Solvable potentials from below for a well between two plateaus

(a) A particle on the line has H = −d²/dx² + V with V = 20 tanh⁴x + 4 tanh²x − (1/4) tanh x (ħ²/2m = 1). E₀ < E₁ < … are its levels. Bound the first levels from below, each by its own solvable potential, and enclose the spacing E₁ − E₀.
(b) As in (a), with V = 60 tanh⁴x + 4 tanh²x − (1/4) tanh x.

Bounds are rounded outwards (lower ones down, upper ones up). Percentages and bounds on E₁ − E₀ come from the rounded numbers as printed.

(a) Put t = tanh x ∈ (−1, 1), so that t′ = 1 − t² and V = 20t⁴ + 4t² − t/4, which tends to 97/4 on the left and 95/4 on the right.

By the min–max principle, V ≥ V₀ + C everywhere puts each level at least C above the matching level of V₀. The best V₀ can differ for each n.

Level n = 0. The Rosen–Morse potential V₀ = 35t²/4 − t/4 has levels eₙ = 35/4 − (5/2 − n)² − (1/64)/(5/2 − n)² while 5/2 − n > √2/4, and a continuum from 17/2. Since
  V − V₀ + 19/64 = 20t⁴ − 19t²/4 + 19/64 = 19(t² − 1/8)² + t⁴ ≥ 0
min–max gives E₀ ≥ 999/400 − 19/64 = 3521/1600.

Level n = 1. The Rosen–Morse potential V₀ = 20t² − 4t/15 has levels eₙ = 20 − (4 − n)² − (4/225)/(4 − n)² while 4 − n > √30/15, and a continuum from 296/15. Since
  V − V₀ + 13/4 = 20t⁴ − 16t² + t/60 + 13/4 = 20(t² − 2/5)² + (t/60 + 1/20) ≥ 0
min–max gives E₁ ≥ 22271/2025 − 13/4 = 62759/8100.

Level n = 2. The Rosen–Morse potential V₀ = 594t²/25 has levels eₙ = 594/25 − (22/5 − n)² while 22/5 − n > 0, and a continuum from 594/25. Since
  V − V₀ + 41/8 = 20t⁴ − 494t²/25 − t/4 + 41/8 = 20(t² − 1/2)² + (1/8)(t − 1)² + 23t²/200 ≥ 0
min–max gives E₂ ≥ 18 − 41/8 = 103/8.

Upper bounds. The eigenvalues of H on any two-dimensional subspace, its Ritz values, lie above E₀ and E₁ in turn. Take φ = sech³x and the orthogonal χ = tφ. Matrix elements are taken as (g, Hh) = ∫(g′h′ + Vgh). Averaging over the normalized φ², (n + 6)⟨tⁿ⁺¹⟩ = n⟨tⁿ⁻¹⟩, so ⟨t⟩ = 0, ⟨t²⟩ = 1/7, ⟨t³⟩ = 0, ⟨t⁴⟩ = 1/21, ⟨t⁵⟩ = 0 and ⟨t⁶⟩ = 5/231. Then
  (φ, Hφ) = ⟨20t⁴ + 13t² − t/4⟩ = 20/21 + 13/7 = 59/21
  (φ, Hχ) = ⟨20t⁵ + 16t³ − t²/4 − 3t⟩ = −1/28
  (χ, Hχ) = ⟨20t⁶ + 20t⁴ − t³/4 − 8t² + 1⟩ = 100/231 + 20/21 − 8/7 + 1 = 41/33
  ‖χ‖² = ⟨t²⟩ = 1/7
The Ritz values solve (E − 59/21)(E − 287/33) = 1/112, so E₀ ≤ 443/77 − √((680/231)² + 1/112) < 2.81 and E₁ ≤ 443/77 + √((680/231)² + 1/112) < 8.70.

So 2.20 ≤ E₀ ≤ 2.81 and 7.74 ≤ E₁ ≤ 8.70, which gives 4.93 ≤ E₁ − E₀ ≤ 6.50. Numerically (not certified) the levels are 2.762, 8.659 and 14.435, so the lower bounds 2.20, 7.74 and 12.87 miss by 9.5%, 16% and 27% of the first spacing.

(b) Put t = tanh x ∈ (−1, 1), so that t′ = 1 − t² and V = 60t⁴ + 4t² − t/4, which tends to 257/4 on the left and 255/4 on the right.

Level n = 0. The Rosen–Morse potential V₀ = 20t² has levels eₙ = 20 − (4 − n)² while 4 − n > 0, and a continuum from 20. Since
  V − V₀ + 5/4 = 60t⁴ − 16t² − t/4 + 5/4 = (t − 3/8)²[60(t + 3/8)² + 3/8] + (1/2)(t + 1/32)² + 21/2048 ≥ 0
min–max gives E₀ ≥ 4 − 5/4 = 11/4.

Level n = 1. The Rosen–Morse potential V₀ = 304t²/9 has levels eₙ = 304/9 − (16/3 − n)² while 16/3 − n > 0, and a continuum from 304/9. Since
  V − V₀ + 23/6 = 60t⁴ − 268t²/9 − t/4 + 23/6 = 60(t² − 1/4)² + (2/9)(t − 9/16)² + 5/384 ≥ 0
min–max gives E₁ ≥ 15 − 23/6 = 67/6.

Level n = 2. The Rosen–Morse potential V₀ = 195t²/4 has levels eₙ = 195/4 − (13/2 − n)² while 13/2 − n > 0, and a continuum from 195/4. Since
  V − V₀ + 17/2 = 60t⁴ − 179t²/4 − t/4 + 17/2 = 60(t² − 3/8)² + (1/4)(t − 1/2)² ≥ 0
min–max gives E₂ ≥ 57/2 − 17/2 = 20.

Upper bounds. Take φ = sech⁵x and the orthogonal χ = tφ. Averaging over the normalized φ², (n + 10)⟨tⁿ⁺¹⟩ = n⟨tⁿ⁻¹⟩, so ⟨t⟩ = 0, ⟨t²⟩ = 1/11, ⟨t³⟩ = 0, ⟨t⁴⟩ = 3/143, ⟨t⁵⟩ = 0 and ⟨t⁶⟩ = 1/143. Then
  (φ, Hφ) = ⟨60t⁴ + 29t² − t/4⟩ = 180/143 + 29/11 = 557/143
  (φ, Hχ) = ⟨60t⁵ + 34t³ − t²/4 − 5t⟩ = −1/44
  (χ, Hχ) = ⟨60t⁶ + 40t⁴ − t³/4 − 12t² + 1⟩ = 60/143 + 120/143 − 12/11 + 1 = 167/143
  ‖χ‖² = ⟨t²⟩ = 1/11
The Ritz values solve (E − 557/143)(E − 167/13) = 1/176, so E₀ ≤ 1197/143 − √((640/143)² + 1/176) < 3.9 and E₁ ≤ 1197/143 + √((640/143)² + 1/176) < 12.9.

So 2.7 ≤ E₀ ≤ 3.9 and 11.1 ≤ E₁ ≤ 12.9, which gives 7.2 ≤ E₁ − E₀ ≤ 10.2. Numerically (not certified) the levels are 3.86, 12.76 and 22.74, so the lower bounds 2.7, 11.1 and 20.0 miss by 13%, 19% and 31% of the first spacing.